Weighted cluster bounds for the ionic Hubbard model on a two-dimensional net with 14-rings and six sites per cell at n = 1

Spin-½ electrons move on an infinite two-dimensional lattice with sites A, B, C, D, E and F in each cell. Each cell's bonds, with the far end's cell offset in brackets, are of four types:
  α: A–C, C–E
  β: A–D, E–F
  γ: B–C
  δ: D–B(0,1), B–F(1,1)
Coordination numbers are 2 for A, D, E and F, and 3 for B and C.

  H = −Σ_bonds t T_ij + Σ_sites [(U/2) q_i² + ε q_i],

with T_ij = Σ_σ (c†_iσ c_jσ + h.c.) and q_i = n_i − 1. Here t = 1 and U = 8; ε = −0.5 on A, B and E; ε = 0.5 on C, D and F. There is n = 1 electron per site, and e is the ground-state energy per site. How well do clusters of 2 to 7 sites, and stars, bound e from below?

Bounds are rounded outwards (lower ones down, upper ones up), and levels are rounded down unless marked “about”. Unless stated otherwise, gaps and percentages come from the printed numbers.

Single bonds. Sharing each site's terms equally among its bonds writes H as a sum of two-site operators h.
  α, 2 per cell (1 = A, 2 = C): h = −T_12 + 2 q_1² + (4/3) q_2² − 0.25 q_1 + (1/6) q_2. With N = 0 to 4 electrons the lowest levels are 41/12, 41/24 − (1/24)√745 ≥ 0.5710, −0.9441, 1.625 − 0.125√65 ≥ 0.6172 and 3.25.
  β, 2 per cell (1 = A, 2 = D): h = −T_12 + 2(q_1² + q_2²) − 0.25 q_1 + 0.25 q_2. The levels are 4, 2 − 0.25√17 ≥ 0.9692, −0.8361, 2 − 0.25√17 ≥ 0.9692 and 4.
  γ, 1 per cell (1 = B, 2 = C): h = −T_12 + (4/3)(q_1² + q_2²) − (1/6) q_1 + (1/6) q_2. The levels are 8/3, 4/3 − (1/6)√37 ≥ 0.3195, −1.0771, 4/3 − (1/6)√37 ≥ 0.3195 and 8/3.
  δ, 2 per cell (1 = D, 2 = B): h = −T_12 + 2 q_1² + (4/3) q_2² + 0.25 q_1 − (1/6) q_2. The levels are 3.25, 1.625 − 0.125√65 ≥ 0.6172, −0.9441, 41/24 − (1/24)√745 ≥ 0.5710 and 41/12.
The minima add, so e ≥ [2 × (−0.9441) + 2 × (−0.8361) − 1.0771 + 2 × (−0.9441)]/6 ≥ −1.0877.

Stars. Give each site its own terms and half of each of its bonds. Its neighbours then enter through a single orbital 2, with hopping ½√(Σt²).
  A and E: Σt² = 2 × 1², so h = −√0.5 T_12 + 4 q_1² − 0.5 q_1, with lowest level −0.4547 at N = 2.
  B: Σt² = 3 × 1², so h = −√0.75 T_12 + 4 q_1² − 0.5 q_1, with lowest level −0.6524 at N = 2.
  C: Σt² = 3 × 1², so h = −√0.75 T_12 + 4 q_1² + 0.5 q_1, with lowest level −0.6524 at N = 2.
  D and F: Σt² = 2 × 1², so h = −√0.5 T_12 + 4 q_1² + 0.5 q_1, with lowest level −0.4547 at N = 2.
So e ≥ [2 × (−0.4547) − 0.6524 − 0.6524 + 2 × (−0.4547)]/6 = −0.5206.

Upper bounds come from trial states. Uncorrelated sites, filled at random so as to minimize just the on-site terms, have energy 0. A Hartree–Fock state (local spins up to 0.47, hardly any net spin) gives e ≤ −0.2888. Separate strips holding 20/21 of the bonds, in matrix-product states of bond dimension 120, give e ≤ −0.3462. A gap is the distance from a lower bound to −0.3462, relative to the energy 0.3462 gained over the uncorrelated sites.

Anderson's clusters. Averaging a ground state over the lattice's symmetries keeps its energy and gives equivalent terms equal means. The equivalent sites are A ~ E and D ~ F. So if a cluster operator h has the same total coefficient, for each type of term, as one cell of H − μ Σ q_i, then 6e = ⟨h⟩, which is at least the lowest level λ of h over all sectors of particle number and Sᶻ. Each bound has its own best μ, and a cluster's means refer to a mixture of the lowest states of h with the right density. Several clusters (I, II, …) may share h, and then their λ add. In equal sharing, each of them counts once for every symmetric copy that it has per cell. The table gives the lower bound on e when each total is shared equally, and when the shares are optimized. Sites are named by position, so B10 is site B of cell (1,0).
row | sites | shape | bonds | largest sector | equal weights | optimized | gap | seconds
(a) | A00 C00 D00; B00 C00 F11; A00 C00 E00 | path; path; path | 1α 1β; 1γ 1δ; 2α | 9 | −0.7090 | −0.6220 | 80% | 0.1
(b) | A00 C00 D00; B00 C00 F11; A00 D00 B01 | path; path; path | 1α 1β; 1γ 1δ; 1β 1δ | 9 | −0.7259 | −0.5907 | 71% | 0.1
(c) | A00 B00 C00 F11; A00 C00 D00 E00; A00 D00 B01 F12 | path; path; path | 1α 1γ 1δ; 2α 1β; 1β 2δ | 36 | −0.6635 | −0.5293 | 53% | 0.3
(d) | A00 C00 D00 B01; A00 B00 C00 E00; D00 B01 C01 F12 | path; star; star | 1α 1β 1δ; 2α 1γ; 1γ 2δ | 36 | −0.5937 | −0.4564 | 32% | 0.2
(e) | A00 B00 C00 D00 F11; A00 D00 B01 C01 F12; A00 B00 C00 D00 E00 | path; tree; tree | 1α 1β 1γ 1δ; 1β 1γ 2δ; 2α 1β 1γ | 100 | −0.5981 | −0.4347 | 26% | 2
(f) | A00 B00 C00 D00 B01; A00 D00 B01 C01 F12; A00 B00 C00 D00 E00 | path; tree; tree | 1α 1β 1γ 1δ; 1β 1γ 2δ; 2α 1β 1γ | 100 | −0.5770 | −0.4308 | 24% | 1
(g) | A00 B00 C00 D00 E00 F11; A00 D00 B01 C01 E12 F12 | tree; tree | 2α 1β 1γ 1δ; 2β 1γ 2δ | 400 | −0.5772 | −0.4237 | 22% | 1
(h) | A00 B00 C00 D00 E00 B01; A00 D00 B01 C01 E12 F12 | tree; tree | 2α 1β 1γ 1δ; 2β 1γ 2δ | 400 | −0.5089 | −0.4062 | 17% | 1
(i) | A00 D00 A01 B01 C01 E01 F12; D00 A01 B01 C01 D01 E01 F12 | tree; tree | 2α 1β 1γ 2δ; 2α 1β 1γ 2δ | 1225 | −0.5950 | −0.4249 | 23% | 4
(j) | A00 D00 A01 B01 C01 E01 F12; A00 B00 C00 D00 E00 F00 B01 | tree; tree | 2α 1β 1γ 2δ; 2α 2β 1γ 1δ | 1225 | −0.5260 | −0.4019 | 16% | 6
With equal weights (e), (g), (i) and (j) each lose to some smaller cluster. Optimized, (d) with 4 sites beats every equal-weight row.

Number the sites as listed, from 1. Row (a) has bonds α 12, β 13 in I, γ 12, δ 13 in II and α 12 23 in III. Its optimized weights, at μ = −1.04, round to
  h on I = −1.56 T_12 − 2 T_13 + 7.88 q_1² + 1.66 q_2² + 2.48 q_3² + 1.16 q_1 + 1.25 q_2 + 1.82 q_3.
  h on II = −T_12 − 2 T_13 + 4 q_1² + 0.4 q_2² + 5.52 q_3² + 0.54 q_1 + 0.42 q_2 + 1.26 q_3.
  h on III = −0.44(T_12 + T_23)/2 + 0.12(q_1² + q_3²)/2 + 1.94 q_2² − 0.08(q_1 + q_3)/2 − 0.13 q_2.
With 0, 1, 2, … electrons the lowest levels are about 7.79, 0.16, −1.813, −1.820, 0.95, 6.18, 16.25 on I; 7.70, 1.73, −1.758, −1.751, −0.87, 4.15, 12.14 on II; 2.27, 0.15, −0.08, −0.160, −0.161, −0.01, 1.85 on III. The proved minima give e ≥ [−1.8205 − 1.7583 − 0.1607]/6 ≥ −0.6233. A separate certificate, not shown, has less rounded coefficients, and its own minima over all particle numbers give −0.6220.

Row (b) has bonds α 12, β 13 in I, γ 12, δ 13 in II and β 12, δ 23 in III. Its optimized weights, at μ = −0.24, round to
  h on I = −2 T_12 − 1.25 T_13 + 7.66 q_1² + 3.22 q_2² − 0.1 q_3² − 0.38 q_1 + 0.24 q_2.
  h on II = −T_12 − 1.1 T_13 + 3.87 q_1² + 0.78 q_2² + 1.97 q_3² − 0.09 q_1 + 0.5 q_2 + 0.79 q_3.
  h on III = −0.75 T_12 − 0.9 T_23 + 0.34 q_1² + 0.13 q_3² + 6.13 q_2² − 0.14 q_1 − 0.17 q_3 + 0.69 q_2.
The levels are about 10.92, 2.03, −1.673, −1.675, −1.668, 2.35, 10.64 on I; 5.42, 0.87, −0.90, −1.155, 0.11, 3.12, 7.82 on II; 6.22, 0.52, −0.40, −0.715, −0.711, −0.04, 6.98 on III. The proved minima give e ≥ [−1.6751 − 1.1546 − 0.7146]/6 ≥ −0.5908. Keeping more decimals of the minima gives −0.5907.

Row (h) has bonds α 13 35, β 14, γ 23, δ 46 in I and β 12 56, γ 34, δ 23 36 in II. In its certificate, at μ = 0.05, h is the sum over rows of the coefficient times the average of the operators.
operators | equal share | mean at equal shares (uncertified) | optimized coefficient, rounded
T_ij on α bonds, total −2:
  I: T_13 | 1/2 | 0.77 | −1.49
  I: T_35 | 1/2 | 0.91 | −0.51
T_ij on β bonds, total −2:
  I: T_14 | 1/2 | 0.61 | −1.62
  II: T_12, T_56 | 1/2 | 0.94 | −0.38
T_ij on γ bonds, total −1:
  I: T_23 | 2/3 | 0.57 | −0.52
  II: T_34 | 1/3 | 0.82 | −0.48
T_ij on δ bonds, total −2:
  I: T_46 | 1/2 | 1.04 | −0.63
  II: T_23, T_36 | 1/2 | 0.63 | −1.37
q_i² on A and E, total 8:
  I: q_1² | 1/3 | 0.11 | 7.67
  I: q_5² | 1/3 | 0.08 | 0.3
  II: q_1², q_5² | 1/3 | 0.07 | 0.03
q_i² on B, total 4:
  I: q_2² | 2/5 | 0.04 | 0.13
  I: q_6² | 2/5 | 0.09 | −0.05
  II: q_3² | 1/5 | 0.16 | 3.92
q_i² on C, total 4:
  I: q_3² | 2/3 | 0.17 | 3.82
  II: q_4² | 1/3 | 0.06 | 0.18
q_i² on D and F, total 8:
  I: q_4² | 1/2 | 0.12 | 4.71
  II: q_2², q_6² | 1/2 | 0.11 | 3.29
q_i on A and E, total −1.1:
  I: q_1 | 1/3 | 0.02 | −0.99
  I: q_5 | 1/3 | 0.02 | −0.14
  II: q_1, q_5 | 1/3 | 0.01 | 0.03
q_i on B, total −0.55:
  I: q_2 | 2/5 | −0.001 | −0.1
  I: q_6 | 2/5 | −0.01 | −0.01
  II: q_3 | 1/5 | −0.003 | −0.44
q_i on C, total 0.45:
  I: q_3 | 2/3 | −0.03 | 0.41
  II: q_4 | 1/3 | −0.01 | 0.04
q_i on D and F, total 0.9:
  I: q_4 | 1/2 | −0.0007 | 0.49
  II: q_2, q_6 | 1/2 | −0.01 | 0.41
The levels are about 16.92, 7.39, 2.43, −0.79, −1.42, −1.669, −1.693, −1.696, −1.661, −1.24, 2.48, 8.08, 16.24 on I; 7.38, 2.68, 0.76, −0.48, −0.66, −0.710, −0.744, −0.68, −0.59, −0.33, 1.23, 3.48, 7.46 on II. The proved minima give e ≥ [−1.6959 − 0.7437]/6 = −0.4066. A separate certificate with less rounded coefficients gives −0.4062. Equal weights let ⟨T_46⟩ in I exceed ⟨T_23⟩ in II by 0.41, and the optimum brings both to about 0.63.

Reweighting (h) gains 0.1027, or 63% of its gap at equal weights. By the unrounded bounds of separate runs, reweighting only q_i² gives 39% of that gain, only T_ij gives 10% and only q_i gives under 1%. Reweighting all but q_i² gives 10%, all but T_ij gives 39% and all but q_i gives 96%.

The gap 0.0600 of (h) splits among the terms of H by the difference of their uncertified means:
term | coefficient per site | mean in the bound | in the best trial state | part of the gap
T_ij on α bonds | −1/3 | 0.6303 | 0.4804 | 0.0500
T_ij on β bonds | −1/3 | 0.7651 | 0.6798 | 0.0284
T_ij on γ bonds | −1/6 | 0.6786 | 0.5077 | 0.0285
T_ij on δ bonds | −1/3 | 0.6334 | 0.5360 | 0.0325
q_i² on A and E | 4/3 | 0.0890 | 0.0705 | −0.0247
q_i² on B | 2/3 | 0.1105 | 0.0928 | −0.0118
q_i² on C | 2/3 | 0.1182 | 0.0874 | −0.0205
q_i² on D and F | 4/3 | 0.0915 | 0.0734 | −0.0241
Four smaller terms, not listed, make up 0.0017.

Result: −0.4019 ≤ e ≤ −0.3462, a gap of 16%. The lower bound comes from row (j), by a separate certificate that is not shown. The best mean-field energy found, −0.2888, is too high by 0.0574 to 0.1131.